Ranking 5 shapes of H₅⁴⁺

Shape I: Sites 1–5 are fixed at (0,0,1), (0,1,0), (1,1,1), (2,1,0) and (2,2,1), in units of 1.1/√2.
Shape II: Sites 1–5 are fixed at (0,1,1), (1,0,1), (1,1,0), (1,2,1) and (2,1,1), in units of 1.1/√2.
Shape III: Sites 1–5 are fixed at (0,1,1), (1,0,1), (2,1,1), (3,1,0) and (3,2,1), in units of 1.1/√2.
Shape IV: Sites 1–5 are fixed at (0,0,0), (0,2,0), (1,1,1), (2,0,0) and (2,2,2), in units of 1.1/√3.
Shape V: Sites 1–5 are fixed at (0,0,1), (0,1,0), (1,0,0), (1,2,0) and (2,2,1), in units of 1.1/√2.
Each site holds a proton. An electron in ℝ³ has H = −½Δ − Σ Zᵢ/rᵢ in atomic units, Zᵢ being the 5 charges and rᵢ its distances to them. How do I, II, III, IV and V rank by the ground energy E, and by E + U with the nuclear repulsion U?

Bounds are rounded outwards (lower ones down, upper ones up). Differences and the percentage come from the printed bounds.

First, each one's point group, its repulsion, and the upper bound from an atomic orbital exp(−Zᵢrᵢ) on the best site:
I (C₂): U = 6/1.1 + 1/√2.42 + 2/√3.63 + 1/2.2 is in [7.6016, 7.6017]. Site 3 feels the potential 4/1.1 ≈ 3.64, and gives E ≤ −3.29.
II (C₄v): U = 8/1.1 + 2/√2.42 is in [8.5583, 8.5584]. Site 3 is as in I.
III (C₁): U = 5/1.1 + 1/√2.42 + 1/√3.63 + 1/2.2 + 2/√6.05 is in [6.9808, 6.9809]. Site 3 feels the potential 3/1.1 + 1/1.56 ≈ 3.37, and gives E ≤ −3.16.
IV (Cs): U = 4/1.1 + 2/√(4.84/3) + 3/√(9.68/3) + 1/2.2 is in [7.3356, 7.3357]. Site 3 is as in I.
V (C₁): U = 5/1.1 + 1/√2.42 + 3/√3.63 + 1/2.2 is in [7.2174, 7.2175]. Site 2 feels the potential 3/1.1 + 1/1.91 ≈ 3.25, and gives E ≤ −3.08.

By Lieb's monotonicity theorem, E can't fall if none of the 10 distances shrinks.
E(I) ≤ E(III): going from one to the other stretches R₁₃ from 1.1 to 1.56, R₁₄ from 1.91 to 2.46, R₁₅ from 2.2 to 2.46, R₂₄ from 1.56 to 1.91 and R₂₅ from 1.91 to 2.2.
E(I) ≤ E(V): sending I's sites 1–5 to V's 1, 3, 2, 4, 5 stretches R₃₅ from 1.1 to 1.91.
E(II) ≤ E(I): going from one to the other stretches R₁₄ from 1.1 to 1.91, R₁₅ from 1.56 to 2.2 and R₂₅ from 1.1 to 1.91.
E(II) ≤ E(IV): going from one to the other stretches R₁₂ from 1.1 to 1.27, R₁₄ from 1.1 to 1.27, R₁₅ from 1.56 to 2.2, R₂₄ from 1.56 to 1.80, R₂₅ from 1.1 to 1.80 and R₄₅ from 1.1 to 1.80.

Write E = −k²/2. Relative to −½Δ + k²/2, each k/rᵢ has the eigenvalue 1/n on the nth shell of Sturmians (hydrogen orbitals with exponent k) about its site. Raising these to 1/(N+1) past shell N can only strengthen the attraction, and dropping them only weaken it, so finite matrices enclose E (Birman–Schwinger). The table has these enclosures, and how many of the 10 pairs they order.
N | I | II | III | IV | V | by E | by E+U | time
2 | [−4.11, −3.18] | [−4.42, −3.69] | [−3.92, −2.85] | [−4.05, −3.12] | [−3.99, −3.03] | 0 | 1 | 0.1 s
4 | [−3.962, −3.898] | [−4.345, −4.304] | [−3.694, −3.594] | [−3.913, −3.856] | [−3.812, −3.735] | 9 | 9 | 0.2 s
6 | [−3.950, −3.933] | [−4.336, −4.322] | [−3.677, −3.654] | [−3.903, −3.886] | [−3.799, −3.779] | 10 | 9 | 0.4 s
9 | [−3.9461, −3.9402] | [−4.3325, −4.3274] | [−3.6720, −3.6651] | [−3.8983, −3.8924] | [−3.7939, −3.7876] | 10 | 10 | 4.0 s

With the best bounds above, the differences in E are I − II in [0.381, 0.393], IV − I in [0.041, 0.054], V − IV in [0.098, 0.111] and III − V in [0.115, 0.129]. So II < I < IV < V < III. The widest enclosure is 1.1% of the least difference between II and III, 0.6554. The single orbitals wrongly put III below V. The differences in E + U are V − III in [0.107, 0.122], IV − V in [0.007, 0.020], I − IV in [0.212, 0.225] and II − I in [0.564, 0.576]. So III < V < IV < I < II.